At which order in the interaction does each density-matrix bound fail? The pentamethine cyanine cation (C₅H₉N₂⁺), (10e, 9o)

The model geometry is planar C2v, with these bond lengths in Å: C1–N1, C5–N2 1.32; C1–C2, C4–C5 1.38; C2–C3, C3–C4 1.39; N1–H1, N2–H9 1.01; N1–H2, N2–H8 1.01; C1–H3, C5–H7 1.08; C2–H4, C4–H6 1.08; C3–H5 1.08. Angles: C4–C3–C2 124°, C1–C2–C3 122°, N1–C1–C2 124°, H4–C2–C3 119°, H3–C1–C2 119°, H1–N1–C1 121°, H2–N1–C1 122°. Dihedrals: C4–C3–C2–C1 180°, N1–C1–C2–C3 180°, H1–N1–C1–C2 0°. H is the Coulomb Hamiltonian of 10 electrons in the 9 active orbitals of a ¹A₁ CASSCF/6-31G solution, with 21 inner orbitals (11 a₁, 10 b₂) kept full. The orbitals listed are the canonical Hartree–Fock orbitals of this H. This finite model is defined by its integrals in double precision, and its lower bounds say nothing about the continuum.

Orbitals (C2v labels; main atomic weights):
1 (a₁): σ(C3–H5); C3 2p 43%, H5 1s 43%
2 (b₁): π(C–N, C–C); N 2p 44%, C1/C5 2p 32%
3 (a₂): π(C–N); N 2p 60%, C1/C5 2p 33%
4 (b₁): π(C2–C3, C3–C4); C2/C4 2p 35%, N 2p 34%, C3 2p 31%
5 (a₂): mixed π; C2/C4 2p 59%, N 2p 28%
6 (b₁): π*(C–N, C–C); C1/C5 2p 43%, C3 2p 35%
7 (a₂): π*(C–N, C–C); C1/C5 2p 54%, C2/C4 2p 32%
8 (b₁): π*(C–C); C2/C4 2p 44%, C3 2p 26%
9 (a₁): σ*(C3–H5); H5 1s 55%, C3 2p 26%

The determinant Φ with occupations |222220000⟩ lies at −303.1479 hartree. E is H's lowest singlet eigenvalue, in millihartree (mEh) from there, and −E will be called the correlation energy. Now let F be Φ's Fock operator and H(λ) = F + λ(H − F), with integrals again in double precision. E(λ) is its lowest singlet eigenvalue minus ⟨Φ|H(λ)|Φ⟩. How do the lower bounds on E(λ)/λ² depend on λ?

Energy bounds are rounded outwards (lower ones down, upper ones up). The gaps and percentages that follow come from the printed numbers.

⟨H⟩ is linear in the one- and two-electron density matrices (the moments), so its minimum under conditions that every state obeys is a lower bound, here certified in interval arithmetic. The minimizing moments are called the optimum. With annihilators a, occupations n = a†a and their total N, ⟨B†B⟩ ≥ 0 for any linear combination B of monomials aa (D), a†a† (Q) or a†a (G). For aaa (T1) or a†aa (T2), the three-electron terms cancel in ⟨B†B + BB†⟩ ≥ 0. The moments are spin-invariant, and obey the sum rules ⟨X(N − 10)⟩ = ⟨XS_z⟩ = 0 for X = 1 or a†a.

The orbital energies are −847, −692, −678, −570, −435, −50, 108, 214, 532 mEh. As λ → 0, E/λ² tends to the MP2 energy. In it, moving electrons i,j → a,b gives −c(x² + y² − xy)/Δ, with the repulsion integrals x = (i,a|j,b) and y = (i,b|j,a), the rise Δ in orbital energies, and c = 1, 2 or 4 orderings of the indices. The largest terms are:
1,1 → 9,9: (1,9|1,9) = 169, so −169²/2758 = −10.4
5,5 → 6,6: (5,6|5,6) = 55, so −55²/770 = −3.9
4,4 → 6,6: (4,6|4,6) = 62, so −62²/1040 = −3.7
4,5 → 7,8: (4,7|5,8) = −38 and (4,8|5,7) = −29, so −4×(38² + 29² − 38×29)/1327 = −3.6
5,5 → 7,7: (5,7|5,7) = 61, so −61²/1086 = −3.4
2,3 → 6,7: (2,6|3,7) = 36 and (2,7|3,6) = 33, so −4×(36² + 33² − 36×33)/1428 = −3.4
4,5 → 6,7: (4,6|5,7) = 28 and (4,7|5,6) = 4, so −4×(28² + 4² − 28×4)/1063 = −2.6
From unrounded integrals, all terms add up to −52.96 (uncertified).

Bounds on E/λ², from above by the numerically exact full-CI state Ψ, with each gap as a share of that correlation energy. Pauli caps each spin orbital at one electron, and – was not solved. At λ = 2, the lowest state is no longer one that resembles Φ.
λ | weight of Φ | upper | D+Pauli | DQ | DG | DQG | DQG+T1 | DQG+T1+T2
1/32 | 0.99996 | −53.43 | −112763 (210948%) | −197.7 (270%) | −66.84 (25%) | −60.72 (14%) | −55.56 (4.0%) | –
1/16 | 0.99985 | −53.90 | −56627 (104959%) | −196.2 (264%) | −67.64 (25%) | −61.33 (14%) | −56.00 (3.9%) | –
1/8 | 0.9994 | −54.8969 | −28626 (52045%) | −193.6 (253%) | −69.34 (26%) | −62.62 (14%) | −56.92 (3.7%) | −54.8979 (0.0018%)
1/4 | 0.9973 | −57.0215 | −14677 (25639%) | −189.6 (233%) | −73.19 (28%) | −65.46 (15%) | −58.952 (3.4%) | −57.0264 (0.0086%)
1/2 | 0.9871 | −61.9914 | −7684 (12295%) | −185.5 (199%) | −83.1 (34%) | −72.39 (17%) | −63.947 (3.2%) | −62.0230 (0.051%)
1 | 0.919 | −76.634 | −4137 (5298%) | −545 (611%) | −119.2 (56%) | −94.77 (24%) | −80.34 (4.8%) | −76.996 (0.47%)
2 | 0.000 | −174.5 | −2357 (1251%) | −1050 (502%) | −266.2 (53%) | −212.0 (21%) | −198.1 (14%) | −196.3 (12%)
−1/2 | 0.9925 | −46.6872 | −14476 (30906%) | −358 (667%) | −56.81 (22%) | −53.42 (14%) | −49.65 (6.3%) | −46.7095 (0.048%)
−1 | 0.975 | −42.0387 | −8606 (20372%) | −2451 (5730%) | −53.31 (27%) | −49.85 (19%) | −46.26 (10%) | −42.1686 (0.31%)
seconds at λ = 1 | – | – | 0.4 | 0.4 | 0.6 | 0.7 | 1.5 | 10

If a gap in E goes as λᵖ, then doubling λ multiplies the gap in E/λ² by 2ᵖ⁻².
conditions | λ | p
D+Pauli | 1/32 to 1/16 | 2 + log₂(56573.1/112709.57) = 1.0
DQ | 1/32 to 1/16 | 2 + log₂(142.3/144.27) = 2.0
DG | 1/32 to 1/16 | 2 + log₂(13.74/13.41) = 2.0
DQG | 1/32 to 1/16 | 2 + log₂(7.43/7.29) = 2.0
DQG+T1 | 1/32 to 1/16 | 2 + log₂(2.10/2.13) = 2.0
DQG+T1+T2 | 1/4 to 1/2 | 2 + log₂(0.0316/0.0049) = 4.7
To judge by these couplings: D+Pauli fails already at first order; DQ, DG, DQG and DQG+T1 get the second-order (MP2) term wrong; DQG+T1+T2 has an error that falls much faster than λ².

An eigenvalue is the least value of a condition's mean square over B with coefficients of norm 1. These are uncertified, like the moments below (– if above −10⁻⁵).
λ | 1/8 | 1/4 | 1/2 | 1 | 2 | −1/2 | −1
G at the DQ optimum | −0.010 | −0.038 | −0.14 | −1.9 | −2.9 | −0.29 | −3.0
T1 at the DQG optimum | −0.00009 | −0.00037 | −0.0018 | −0.014 | −0.13 | −0.00098 | −0.0037
T2 at the DQG optimum | −0.00016 | −0.00069 | −0.0033 | −0.021 | −0.19 | −0.0019 | −0.0072

At λ = 1/4, the DQ optimum violates G, for example on orbital 9 [σ*(C3–H5)]. For B = a†₉↑a₉↓, B†B = (1−n₉↑)n₉↓ = n₉↓ − n₉↑n₉↓ has the rounded mean 0.000 in Ψ, but −0.002 in that optimum.

At λ = 1/4, the DQG optimum violates T1, for example on orbitals 1 [σ(C3–H5)], 6 [π*(C–N, C–C)] and 9 [σ*(C3–H5)]. For B = a₉↑a₆↑a₁↓ (braces are anticommutators), {B†, B} = n₁↓n₆↑n₉↑ + (1−n₁↓)(1−n₆↑)(1−n₉↑) = 1 − n₁↓ − n₆↑ − n₉↑ + n₁↓n₆↑ + n₁↓n₉↑ + n₆↑n₉↑ has the mean 0.00005 in Ψ, but −0.00008 in that optimum.

At λ = 1/4, the DQG optimum violates T2, for example on orbitals 1 [σ(C3–H5)], 5 [mixed π], 7 [π*(C–N, C–C)] and 9 [σ*(C3–H5)]. Take B₁ = a†₁↓a₅↑a₁↑ and B₂ = a†₇↓a₉↑a₁↑.
rounded mean of | Ψ | DQG
{B₁†, B₁} = n₁↑(1−n₁↓)n₅↑ + (1−n₁↑)n₁↓(1−n₅↑) = n₁↓ − n₁↑n₁↓ + n₁↑n₅↑ − n₁↓n₅↑ | 0.00006 | 0.00008
{B₂†, B₂} = n₁↑(1−n₇↓)n₉↑ + (1−n₁↑)n₇↓(1−n₉↑) | 0.00001 | −0.00001
{B₁†, B₂} = [n₁↑ + (1−n₁↑)]a†₅↑a†₇↓a₉↑a₁↓ = a†₅↑a†₇↓a₉↑a₁↓ | 0.00000 | −0.00008
The last column's −0.00001 for B₂ is already impossible, and the cross term makes it worse. For B = B₁ + B₂, ⟨B†B + BB†⟩ = 0.00008 − 0.00001 − 2×0.00008 = −0.00009, against 0.00007 in Ψ.

At λ = 2, the DQ optimum violates G, for example on orbitals 1 [σ(C3–H5)], 3 [π(C–N)] and 7 [π*(C–N, C–C)]. Take B₁ = a†₃↑a₁↓ and B₂ = a†₇↑a₁↓.
rounded mean of | Ψ | DQ
B₁†B₁ = n₁↓(1−n₃↑) = n₁↓ − n₁↓n₃↑ | 0.062 | −0.119
B₂†B₂ = n₁↓(1−n₇↑) = n₁↓ − n₁↓n₇↑ | 0.442 | −0.162
B₁†B₂ = −n₁↓a†₇↑a₃↑ | −0.014 | −0.445
The last column's −0.162 for B₂ is already impossible, and the cross term makes it worse. For B = B₁ + B₂, ⟨B†B⟩ = −0.119 − 0.162 − 2×0.445 = −1.171, against 0.476 in Ψ.

At λ = −1, the DG optimum violates Q, for example on orbitals 2 [π(C–N, C–C)] and 3 [π(C–N)]. For B = a†₂↑a†₃↑, B†B = (1−n₂↑)(1−n₃↑) = 1 − n₂↑ − n₃↑ + n₂↑n₃↑ has the rounded mean 0.0000 in Ψ, but −0.0018 in that optimum.

The DQ gap is 11 times the DG gap with repulsion (λ = 1), and 214 times it with attraction (λ = −1).